Is there a gap in a qutrit chain with the moves 01 ↔ 10 and 02 ↔ 20?

Each site of an infinite chain has the states |0⟩, |1⟩, |2⟩, and H = Σhᵢ, where hᵢ acts on 2 consecutive sites as P₁ + P₂ + (1/2)P₃, with orthogonal projectors on
P₁: |01⟩ − |10⟩
P₂: 2|02⟩ − |20⟩
P₃: |21⟩
Bound Δ, the infimum of the positive spectrum over all finite defects and domain walls between zero-energy states.

Lower bounds on the levels εₘ are rounded down.

The moves conserve the counts N(1) and N(2). Up to period 3, the repeating patterns on which no term acts are 0, 1 and 2.

On 3 sites, h₁+h₂ splits the strings on which it acts into connected classes:
001 010 100 (and 1 more with this spectrum): [[1,−1,0], [−1,2,−1], [0,−1,1]]/2, eigenvalues 0, 1/2, 3/2
002 020 200 (and 1 more with this spectrum): [[4,−2,0], [−2,5,−2], [0,−2,1]]/5, eigenvalues 0, 3/5, 7/5
012 102 120: [[5,−5,0], [−5,13,−4], [0,−4,2]]/10, characteristic polynomial x(5x² − 10x + 3), eigenvalues 0, (5 − √10)/5, (5 + √10)/5
021 201 210: [[13,−4,0], [−4,7,−5], [0,−5,10]]/10, characteristic polynomial 40x³ − 120x² + 100x − 17, eigenvalues 0.227, 1.16, 1.61
121 (and 3 more with this spectrum): 1/2

Lower bounds. Let εₘ be the least nonzero level of m consecutive terms with open ends. Terms more than 1 apart commute, so their products are ≥ 0, and ‖h‖ ≤ 1. Squaring the block and adding its translates, as Knabe did, then gives Δ ≥ (mεₘ − 1)/(m − 1), which no length below makes positive. A semidefinite program also looks for a γ for which H² − γH splits into positive m-term pieces and positive distant products, so Δ ≥ γ.
m | largest matrix | εₘ ≥ | in the class of | unknowns in the program | γ | seconds
2 | 3 | 0.2273 | 021 | 3 | fails (≈ −0.032) | 0.02
3 | 6 | 0.1220 | 0021 | 25 | fails (≈ −0.0024) | 0.04
4 | 10 | 0.0738 | 00021 | 153 | fails (≈ −0.00059) | 0.1
5 | 20 | 0.0487 | 000021 | – | not run | 0.09
6 | 35 | 0.0342 | 0000021 | – | not run | 0.2
7 | 70 | 0.0253 | 00000021 | – | not run | 0.5

Upper bounds. H maps a finite defect in such patterns only to other shapes and positions of it, and any positive level among these is at least Δ (z is the Bloch phase per step, tried at ±1). A search of hundreds of defects for low levels gave these examples:
- …222 111… cannot move. On it H = 1/2.
- …000 2 000… only hops, in steps of 1. On it 5H = 5 − 2z − 2z⁻¹. At z = 1 this is 1/5.
- …000 1 000… only hops, in steps of 1. On it 2H = 2 − z − z⁻¹. Its rank is 0 at z = 1 but 1 at z = −1. So a band rises continuously from zero, as about 0.50 times the squared change in wave number.

Hence Δ = 0, and no block of any length could give a positive bound.